A one-dimensional cluster A₂BC with contact forces

The real line holds two bosons A of mass 5, one particle B of mass 2 and a fixed centre C. H = Σpᵢ²/2mᵢ + Σgᵢⱼδ(xᵢ − xⱼ) over six pairs (ħ = 1), where g(AA) = −1, g(AB) = −2, g(AC) = −1 and g(BC) = 0. Is A₂BC stable, and where is the bottom E of its spectrum?

Decimal bounds, including those on the margin of stability, are rounded outwards (lower ones down, upper ones up). Percentages come from the printed bounds.

A pair of reduced mass μ has the cusp exp(−κ|x|), with κ = −μg: κ(AA) = 1 × 5/2 = 5/2, κ(AB) = 2 × 10/7 = 20/7, κ(AC) = 1 × 5 = 5 and κ(BC) = 0 × 2 = 0. So A₂ is bound at −½ × 5/2 × 1 = −5/4, AB is bound at −½ × 20/7 × 2 = −20/7 and AC is bound at −½ × 5 × 1 = −5/2.

Share each particle's kinetic energy equally among its attractive pairs (three for A, two for B), which then have reduced masses μ(AA) = 15/2, μ(AB) = 60/19 and μ(AC) = 15. That gives E ≥ −Σμg²/2 = −2385/76 ≥ −31.3816.

Barta: E is at least the least Hψ/ψ of any positive ψ. The product ψ of the six cusps cancels every δ, and decays in each gap at the rate a = Σκ of the pairs spanning it. With vᵢ = −∂ᵢ ln ψ/mᵢ, the six orderings up to reflection have
ordering | a | v | Hψ/ψ = −Σ½mv² | probability, rounded to sum to 1
AABC | 145/14, 110/7, 10 | −29/14, −15/14, 20/7, 0 | −4205/392 − 1125/392 − 400/49 = −4265/196 | 0.0898
AACB | 145/14, 110/7, 40/7 | −29/14, −15/14, 0, 20/7 | −4205/392 − 1125/392 − 400/49 = −4265/196 | 0.1571
ABAC | 145/14, 145/14, 10 | −29/14, 0, 1/14, 0 | −4205/392 − 5/392 = −2105/196 | 0.1362
ABCA | 145/14, 145/14, 145/14 | −29/14, 0, 0, 29/14 | −4205/392 − 4205/392 = −4205/196 | 0.1316
ACAB | 145/14, 145/14, 40/7 | −29/14, 0, 13/14, 20/7 | −4205/392 − 845/392 − 400/49 = −4125/196 | 0.2384
BAAC | 40/7, 145/14, 10 | −20/7, −13/14, 1/14, 0 | −400/49 − 845/392 − 5/392 = −2025/196 | 0.2469
The least value, in AABC and AACB, proves E ≥ −4265/196 ≥ −21.7603. The probabilities go as 1/Πa, and averaging with their unrounded values gives E ≤ −17.2264.

The v need not be a gradient. Squaring ∂ᵢ + mᵢvᵢ proves E ≥ −max Σ½mv² whenever the separation speeds of two neighbours, before and after their exchange, add up to at least −2g: 2 for AA, 4 for AB, 2 for AC and 0 for BC. The centre C keeps v = 0. The optimum rounds to this, with v reversed and negated in mirror images.
ordering | v | Σ½mv²
AABC | −2.02, −1.02, 2.28, 0 | 18.0004
AACB | −2.02, −1.02, 0, 2.28 | 18.0004
ABAC | −2.61, −0.96, −0.26, 0 | 18.12085
ABCA | −2.05, 0, 0, 1.74 | 18.07525
ACAB | −1.68, 0, 0.98, 2.93 | 18.0419
BAAC | −3.67, −1.32, −0.32, 0 | 18.0809
In ACAB, for instance, AC has 1.68 + 0.32 = 2 with CAAB, CA has 0.98 + 1.02 = 2 with AACB and AB has 1.95 + 2.05 = 4 with ACBA. Hence E ≥ −18.12085.

For an upper bound, let the rate in a gap depend freely on the two groups that it separates: a = 10.1 for A–ABC, 5.8 for B–A₂C, 12.1 for C–A₂B, 15.8 for A₂–BC and 11.1 for AB–AC.
ordering | probability, rounded to sum to 1 | v | Σ½mv² | contacts Σga
AABC | 0.0857 | −2.02, −1.14, 1.85, 0 | 16.87 | −10.1 − 31.6 = −41.7
AACB | 0.1789 | −2.02, −1.14, 0, 2.9 | 21.86 | −10.1 − 15.8 = −25.9
ABAC | 0.1221 | −2.02, −0.5, −0.2, 0 | 10.55 | −20.2 − 22.2 − 12.1 = −54.5
ABCA | 0.1462 | −2.02, −0.5, 0, 2.02 | 20.65 | −20.2 − 10.1 = −30.3
ACAB | 0.2546 | −2.02, 0, 1.06, 2.9 | 21.42 | −10.1 − 11.1 − 11.6 = −32.8
BAAC | 0.2125 | −2.9, −1.06, −0.2, 0 | 11.32 | −11.6 − 11.1 − 12.1 = −34.8
The unrounded entries give E ≤ −17.5134, and sums of 3, 8 and 24 such functions, with identical particles told apart and then symmetrized, give −17.5905, −17.7317 and −17.7764 (0.73 s).

Against E ≤ −17.7764, relative gaps are 77% for shared kinetic energy, 22% for Barta and 1.5% for the unrounded v, whose bound is −18.0485 (8 ms). Uncertified, the optimum's multipliers (and the trial state) give probability 0.292 (0.274) to ACAB, 0.206 (0.197) to AACB and 0.159 (0.183) to BAAC, the trial state's three likeliest orderings, while ⟨δ⟩ is 5.18 (5.05) for AA, 4.21 (4.14) for AB, 7.04 (6.90) for AC and 3.58 (3.67) for BC.

The same bound on the fragments gives thresholds of at least −9.4060 for C + A₂B, at least −8.4500 for B + A₂C, at least −5.8050 for A + ABC, −75/14 for AB + AC and −5/4 for A₂ + BC. So A₂BC is stable, by at least 8.3704, or about 47% of |E|.